Temple's bound for an excited level of H₇⁶⁺ as a piece of the body-centred cubic lattice

Nuclei 1–7, each of charge 1, are fixed at (0,2,1), (1,3,0), (2,0,1), (2,2,1), (3,1,0), (3,3,0) and (3,3,2), in units of 2/√3. An electron in ℝ³, at distances r₁, …, r₇ from them, has H = −½Δ − 1/r₁ − … − 1/r₇ in atomic units. We enclose the lowest level E that transforms like x−y under Cs, about the centroid, from a trial function's mean ⟨H⟩ and variance σ².

Bounds are rounded outwards (lower ones down, upper ones up), and gaps come from the printed numbers. Each basis's ⟨H⟩ and Eckart's numerator are rounded up, and ρ and Eckart's denominator down.

The point group Cs makes the sites within {1,3} and {2,5} equivalent. The distances, which the sums use unrounded, are
site | to 1 | to 2 | to 3 | to 4 | to 5 | to 6 | to 7 | others' charge/distance, summed
1 | 0 | 2 | 3.27 | 2.31 | 3.83 | 3.83 | 3.83 | 2.02
2 | 2 | 0 | 3.83 | 2 | 3.27 | 2.31 | 3.27 | 2.31
4 | 2.31 | 2 | 2.31 | 0 | 2 | 2 | 2 | 2.87
6 | 3.83 | 2.31 | 3.83 | 2 | 2.31 | 0 | 2.31 | 2.32
7 | 3.83 | 3.27 | 3.83 | 2 | 3.27 | 2.31 | 0 | 2.07

All trial functions below have E's symmetry. If ρ is at most the next level of that symmetry, then ⟨(H−E)(H−ρ)⟩ ≥ 0, so E ≥ ⟨H⟩ − σ²/(ρ − ⟨H⟩) once ⟨H⟩ < ρ. Birman–Schwinger with N Sturmian shells on each of the 7 sites and a bounded tail certifies these floors under the first three such levels:
N | lowest | second | third | time
2 | −4.55 | −4.48 | −3.36 | 20 ms
4 | −2.95 | −2.57 | −2.07 | 30 ms
6 | −2.81 | −2.25 | −1.92 | 80 ms
8 | −2.79 | −2.21 | −1.91 | 0.4 s
10 | −2.779 | −2.189 | −1.898 | 2.0 s
So take ρ = −2.19.

As a first trial function u, add up
e^(−0.2rᵢ²) + 5e^(−rᵢ²) + 2e^(−6rᵢ²) for i = 1, and its negative for i = 3;
3e^(−0.2rᵢ²) + 10e^(−rᵢ²) + 3e^(−6rᵢ²) for i = 2, and its negative for i = 5.
With T = −½Δ and V = T − H, normalized u has ⟨T⟩ = 0.839, ⟨V⟩ = 3.479, ‖Tu‖² = 1.829, 2⟨Tu,Vu⟩ = 8.080 and ⟨V²⟩ = 13.730. So ⟨H⟩ is in [−2.641, −2.640] and σ² = ‖Hu‖² − ⟨H⟩² ≈ 1.829 − 8.080 + 13.730 − 6.971, from unrounded integrals, is at most 0.508, which gives E ≥ −2.641 − 0.508/0.45 ≥ −3.77.

Now give each site Gaussians with exponents 0.02×2.5ʲ, j = 0–32 for s, 0–16 for p, 0–7 for d and 2–5 for f, and keep their combinations of that symmetry; the interval integrals take 22 s. Temple uses the Ritz vector, and Lehmann's bound is Temple's maximized over the basis, which grows in j or in angular momentum, whichever gives the smaller σ². The split is the percentage of σ² within 0.08 of a site, from 0.08 to 0.8, and beyond 0.8 (uncertified).
basis | size | ⟨H⟩ | σ² ≤ | split | Temple | Lehmann | its gap/(−E)
s, j≤4 | 10 | −2.649 | 0.630 | 31/48/21 | −4.03 | −3.87 | 44%
s, j≤7 | 16 | −2.680 | 0.367 | 58/17/25 | −3.43 | −3.35 | 24%
s, j≤11 | 24 | −2.681 | 0.174 | 27/20/53 | −3.04 | −3.01 | 12%
sp, j≤11 | 132 | −2.7712 | 0.0457 | 85/5/10 | −2.850 | −2.843 | 2.6%
sp, j≤16 | 187 | −2.7712 | 0.0108 | 39/19/42 | −2.790 | −2.787 | 0.57%
spd, j≤16 | 315 | −2.77243 | 0.00424 | 93/2/5 | −2.7798 | −2.7796 | 0.26%
spd, j≤21 | 325 | −2.77243 | 0.000707 | 59/11/30 | −2.7737 | −2.7736 | 0.042%
spd, j≤26 | 335 | −2.772435 | 0.000339 | 15/22/63 | −2.77302 | −2.77292 | 0.017%
spdf, j≤26 | 427 | −2.772461 | 7.69×10⁻⁵ | 55/12/33 | −2.77260 | −2.77258 | 0.0043%
spdf, j≤32 | 439 | −2.7724615 | 3.88×10⁻⁵ | 10/24/66 | −2.772529 | −2.772515 | 0.0019%
In the last row Temple's bound is 3.88×10⁻⁵/0.582 ≈ 6.7×10⁻⁵ under ⟨H⟩, and beats the Sturmian floor −2.779.

Raising the top exponent from 46566 to 4.5×10⁶ divides σ² by 6.0 and lifts Temple's bound by 0.0061, while the unrounded ⟨H⟩ moves by 3×10⁻⁹. A missing cusp costs variance in proportion to (charge × ψ)² at the site. The best ψ has |ψ| = 0.24 at {1,3}, |ψ| = 0.43 at {2,5}, |ψ| < 0.0001 at {4}, |ψ| < 0.0001 at {6} and |ψ| < 0.0001 at {7}, which, counting every site, predicts shares of 24%, 76%, <1%, <1% and <1%; within 0.08 of the sites, the row spd, j≤16 has 23%, 77%, <1%, <1% and <1%.

Leaving out some of the 439 functions moves the two unrounded bounds as follows:
left out | ⟨H⟩ rises by | Lehmann falls by
j>11 | 3.0×10⁻⁶ | 0.062
exponents up to 0.05 | 6.9×10⁻⁸ | 7.4×10⁻⁷
p | 0.0015 | 0.020
d | 0.00066 | 0.0054
f | 2.6×10⁻⁵ | 0.00034
those on {1,3} | 0.012 | 0.0067
those on {2,5} | 0.035 | 0.057
those on {4} | 0.00058 | 0.0084
those on {6} | 0.00010 | 0.0010
those on {7} | 2.5×10⁻⁵ | 0.00027

The second level's floor from N = 2, −4.48, is under E itself and can't serve as ρ. With ρ = −2.57 from N = 4, Temple's last gap would be 0.00019 in place of 6.7×10⁻⁵. Lehmann's method with two levels under ρ = −1.9 gives E ≥ −2.772497. Its floor for the second level of this symmetry, with the second Ritz value, puts that level in [−2.177694, −2.177628], which is [0.59476, 0.59487] above E. By Eckart's inequality, at most (⟨H⟩ − E)/(ρ − E) ≤ 3.6×10⁻⁵/0.582 ≤ 6.2×10⁻⁵ of the last Ritz vector's squared norm lies outside the true state. Altogether −2.772497 ≤ E ≤ −2.7724615.